H⁻ in a trap: from a local energy fitted at a few configurations to a proof

Electrons 1 and 2 move around a fixed nucleus of charge 1. Their distances from it are a and b, and from each other u, and ∇ acts on the coordinates of both. A harmonic trap of frequency 2 pulls both towards the nucleus. E is the ground-state energy. In atomic units
  H = −∇²/2 + V, with V = −1/a − 1/b + 1/u + 2a² + 2b².
A large variational calculation gives E ≈ 3.70717 (computed). The task is to prove a lower bound without a basis set.

Use Hylleraas's coordinates s = a + b, t = a − b and u. Let p = ab, and let c = (a² + b² − u²)/(2ab) be the cosine of the angle at the nucleus. So V = 1/u − s/p + s² + t², and the configurations are |t| ≤ u ≤ s. The lowest state is unique and has no nodes, so it is a function of s, t and u that is even in t. With Δ = ∇²,
  |∇s|² = 2, |∇t|² = 2, |∇u|² = 2, ∇s·∇t = 0, ∇s·∇u = s(1 − c)/u, ∇t·∇u = t(1 + c)/u, Δs = 2s/p, Δt = −2t/p, Δu = 4/u.

The local energy of φ = exp(−S) is
  W = Hφ/φ = V + ΔS/2 − |∇S|²/2.
For any state ψ of this form, integration by parts gives ⟨ψ|H − W|ψ⟩ = ∫|∇ψ − ψ∇φ/φ|²/2 ≥ 0, so E ≥ inf W (Barta's inequality). Here S must be finite inside the region. It may have cusps, but no kink across a surface, which would add a delta function to W. It is easy to choose the coefficients that maximize the lowest W on a sample of configurations, but that proves nothing, since the optimum tends to push W down wherever it is not sampled. So minimize W numerically to find a counterexample, a simple configuration where W is lower, add it to the sample, and optimize again. The coefficients are rounded one at a time, optimizing the rest again. Rounding can lower W a little. The final bound is a round number just below inf W, and its gap to E comes from the printed numbers. Where W can diverge, the constraint is that its leading coefficient is not negative. Limits are for ε → 0⁺.

Take S = αs + βu + γ(a² + b²) + δ ln(3 + s² + t²) + ηu²/(3 + u), for which
  ∂S/∂s = α + γa + γb + 2δs/(3 + s² + t²),
  ∂S/∂t = γa − γb + 2δt/(3 + s² + t²),
  ∂S/∂u = β + 2ηu/(3 + u) − ηu²/(3 + u)²,
  ΔS = 4β/u + 12γ + 2αs/p + 8δ/(3 + s² + t²) + 4δs²/(p(3 + s² + t²)) − 4δt²/(p(3 + s² + t²)) − 8δs²/(3 + s² + t²)² − 8δt²/(3 + s² + t²)² + 12η/(3 + u) − 12ηu/(3 + u)² + 4ηu²/(3 + u)³.
The last two terms of S were picked by scanning about 70 simple ones, with constants sized from the variational wave function. That scan already optimized S over all configurations, and proved E ≥ 3.573 with
  S = 1.01s − 0.37u + 0.85(a² + b²) − 0.42 ln(3 + s² + t²) + 0.33u²/(3 + u).
Here the coefficients are found again from a sample, and the known optimum's gap to E sets how finely to round, and when to stop.

Begin with a sample of typical configurations, drawn at random from the variational wave function and moved to the nearest points of a coarse grid:
  s = 2, t = 0.5, u = 1.5 (94° apart as seen from the nucleus): W ≈ 2.783 + 2.133α + 1.333β + 6γ + 1.332δ + 0.9383η − (α + 0.7111β + 2γ + 0.5517δ + 0.3951η)² − (0.7031β + 0.1106γ + 0.03052δ + 0.3906η)² − (0.4876γ + 0.1345δ)²
  s = 1.75, t = 0.25, u = 0.75 (48° apart as seen from the nucleus): W ≈ 2.125 + 2.3333α + 2.6667β + 6γ + 1.626δ + 1.3013η − (α + 0.38889β + 1.75γ + 0.57143δ + 0.14η)² − (0.92128β + 0.075378γ + 0.024613δ + 0.33166η)² − (0.23837γ + 0.077834δ)²
  s = 1.6, t = 0.1, u = 0.6 (43° apart as seen from the nucleus): W ≈ 1.727 + 2.51α + 3.333β + 6γ + 1.823δ + 1.404η − (α + 0.366β + 1.6γ + 0.5745δ + 0.1118η)² − (0.9306β + 0.01545γ + 0.005548δ + 0.2844η)² − (0.0988γ + 0.03548δ)²
  s = 1.75, t = 1, u = 1.5 (102° apart as seen from the nucleus): W ≈ 1.335 + 3.394α + 1.333β + 6γ + 1.373δ + 0.9383η − (α + 0.7071β + 1.75γ + 0.4956δ + 0.3928η)² − (0.7071β + 0.3714γ + 0.1052δ + 0.3929η)² − (0.9285γ + 0.2629δ)²
  s = 1.2, t = 1, u = 1.1 (87° apart as seen from the nucleus): W ≈ −7.56 + 10.909α + 1.8182β + 6γ + 1.8761δ + 1.1059η − (α + 0.52066β + 1.2γ + 0.44118δ + 0.2419η)² − (0.85376β + 0.5566γ + 0.20463δ + 0.39666η)² − (0.83078γ + 0.30543δ)²
  s = 1.1, t = 0.1, u = 0.6 (65° apart as seen from the nucleus): W ≈ −0.78 + 3.667α + 3.333β + 6γ + 2.57δ + 1.404η − (α + 0.5347β + 1.1γ + 0.5213δ + 0.1634η)² − (0.845β + 0.01397γ + 0.006621δ + 0.2582η)² − (0.09902γ + 0.04693δ)²

Round 1. The best coefficients for the sample are about η = 3.4, δ = −0.13, γ = 0.54, β = −1.446 and α = 0.926, and the lowest W in it is then 3.834. That is above the computed E, so W must be lower somewhere else.
A counterexample is s = 1 + ε, t = ε, u = ε (electrons 1 and 2 together), where
  εW → 2β + 1.
With these coefficients that is −1.9, so W → −∞. Add it to the sample.

Round 2. The best coefficients for the sample are about η = 1.4, δ = −0.99, γ = 0.85, β = −0.5 and α = 0.953, and the lowest W in it is then 3.788. That is above the computed E, so W must be lower somewhere else.
A counterexample is s = 1 + ε, t = 1, u = 1 (electron 2 at the nucleus, in line on the same side of the nucleus), where
  εW → 2α − 2.
With these coefficients that is −0.094, so W → −∞. Add it to the sample.

Round 3. The best coefficients for the sample are about η = 1.5, δ = −0.58, γ = 0.63, β = −0.49 and α = 1.003, and the lowest W in it is then 3.763. That is above the computed E, so W must be lower somewhere else.
A counterexample is s = 2, t = 0, u = 2 (in line on opposite sides of the nucleus), where
  W ≈ 2.5 + 2α + β + 6γ + 1.39δ + 0.784η − (α + β + 2γ + 0.571δ + 0.64η)².
With these coefficients that is 2.40. Add it to the sample.

Round 4. The best coefficients for the sample are about η = −0.14, δ = −0.93, γ = 0.99, β = −0.051 and α = 1, and the lowest W in it is then 3.647.
A counterexample is s = 50, t = 0, u = 1 (2° apart as seen from the nucleus), where
  W ≈ 2500.9 + 0.08α + 2β + 6γ + 0.0031981δ + 1.1563η − (α + 0.02β + 50γ + 0.039952δ + 0.00875η)² − (0.9998β + 0.43741η)².
With these coefficients that is −39.6. Add it to the sample.

Round 5. The best coefficients for the sample are about η = −0.14, δ = −0.92, γ = 0.98, β = −0.042 and α = 1, and the lowest W in it is then 3.647.
A counterexample is s = 20, t = 0, u = 2 (11° apart as seen from the nucleus), where
  W ≈ 400.3 + 0.2α + β + 6γ + 0.01993δ + 0.784η − (α + 0.1β + 20γ + 0.09926δ + 0.064η)² − (0.995β + 0.6368η)².
With these coefficients that is −13.9. Add it to the sample.

Round 6. The best coefficients for the sample are about η = −0.14, δ = −0.85, γ = 0.957, β = −0.045 and α = 1, and the lowest W in it is then 3.647.
A counterexample is s = 10, t = 0, u = 2 (23° apart as seen from the nucleus), where
  W ≈ 100.1 + 0.4α + β + 6γ + 0.0788δ + 0.784η − (α + 0.2β + 10γ + 0.1942δ + 0.128η)² − (0.9798β + 0.6271η)².
With these coefficients that is −1.70. Add it to the sample.

Round 7. The best coefficients for the sample are about η = −0.14, δ = −0.76, γ = 0.928, β = −0.051 and α = 1, and the lowest W in it is then 3.648.
A counterexample is s = 7, t = 0, u = 2 (33° apart as seen from the nucleus), where
  W ≈ 48.93 + 0.5714α + β + 6γ + 0.1583δ + 0.784η − (α + 0.2857β + 7γ + 0.2692δ + 0.1829η)² − (0.9583β + 0.6133η)².
With these coefficients that is 2.19. Add it to the sample.

Round 8. The best coefficients for the sample are about η = −0.14, δ = −0.71, γ = 0.91, β = −0.052 and α = 1, and the lowest W in it is then 3.647.
A counterexample is s = 1, t = 0, u = 1 (in line on opposite sides of the nucleus), where
  W ≈ −2 + 4α + 2β + 6γ + 2.75δ + 1.16η − (α + β + γ + 0.5δ + 0.438η)².
With these coefficients that is 3.163. Add it to the sample.

Round 9. The best coefficients for the sample are about η = 0.33, δ = −0.53, γ = 0.905, β = −0.385 and α = 1, and the lowest W in it is then 3.621.
A counterexample is s = 4, t = 0, u = 1 (29° apart as seen from the nucleus), where
  W ≈ 16 + α + 2β + 6γ + 0.4543δ + 1.156η − (α + 0.25β + 4γ + 0.4211δ + 0.1094η)² − (0.9682β + 0.4236η)².
With these coefficients that is 2.940. Add it to the sample.

Round 10. The best coefficients for the sample are about η = 0.33, δ = −0.45, γ = 0.87, β = −0.38 and α = 1, and the lowest W in it is then 3.616.
A counterexample is s = 0.7, t = 0.5, u = 0.5 (in line on the same side of the nucleus), where
  W ≈ −8.9267 + 11.667α + 4β + 6γ + 2.9969δ + 1.481η − (α + 0.7γ + 0.37433δ)² − (β + 0.5γ + 0.26738δ + 0.26531η)².
With these coefficients that is 3.504. Add it to the sample.

Round 11. The best coefficients for the sample are about η = 0.33, δ = −0.47, γ = 0.87, β = −0.38 and α = 1.016, and the lowest W in it is then 3.602.
A counterexample is s = 3, t = 0, u = 1 (39° apart as seen from the nucleus), where
  W ≈ 8.67 + 1.33α + 2β + 6γ + 0.75δ + 1.16η − (α + 0.333β + 3γ + 0.5δ + 0.146η)² − (0.943β + 0.412η)².
With these coefficients that is 3.489. Add it to the sample.

Round 12. The best coefficients for the sample are about η = 0.33, δ = −0.44, γ = 0.857, β = −0.377 and α = 1.014, and the lowest W in it is then 3.601.
A counterexample is s = 1, t = 0.5, u = 0.5 (in line on the same side of the nucleus), where
  W ≈ −2.083 + 5.333α + 4β + 6γ + 2.547δ + 1.481η − (α + γ + 0.4706δ)² − (β + 0.5γ + 0.2353δ + 0.2653η)².
With these coefficients that is 3.557. Add it to the sample.

Round 13. The best coefficients for the sample are about η = 0.27, δ = −0.4, γ = 0.852, β = −0.34 and α = 1.0005, and the lowest W in it is then 3.599.
A counterexample is s = 2, t = 0, u = 1 (60° apart as seen from the nucleus), where
  W ≈ 3 + 2α + 2β + 6γ + 1.388δ + 1.156η − (α + 0.5β + 2γ + 0.5714δ + 0.2188η)² − (0.866β + 0.3789η)².
With these coefficients that is 3.560. Add it to the sample.

Round 14. The best coefficients for the sample are about η = 0.29, δ = −0.26, γ = 0.79, β = −0.345 and α = 1, and the lowest W in it is then 3.591.
A counterexample is s = 1.3, t = 0, u = 1 (101° apart as seen from the nucleus), where
  W ≈ −0.3869 + 3.077α + 2β + 6γ + 2.251δ + 1.156η − (α + 0.7692β + 1.3γ + 0.5544δ + 0.3365η)² − (0.639β + 0.2795η)².
With these coefficients that is 3.529. Add it to the sample.

Round 15. The best coefficients for the sample are about η = 0.32, δ = −0.45, γ = 0.863, β = −0.364 and α = 1.007, and the lowest W in it is then 3.581.
No configuration is much lower now. With S = 1.007s − 0.364u + 0.863(a² + b²) − 0.45 ln(3 + s² + t²) + 0.32u²/(3 + u), the inequality W ≥ 3.547, with its denominators cleared, was verified rigorously for all configurations by Bernstein subdivision. That proves E ≥ 3.547, which leaves a gap of 0.16 to the computed E. This bound is worse than the 3.573 that the scan had already proved. Without rounding, the lowest W in the sample could reach 3.585 (computed). So no coefficients can give more than about that, and the rest of the gap needs more terms.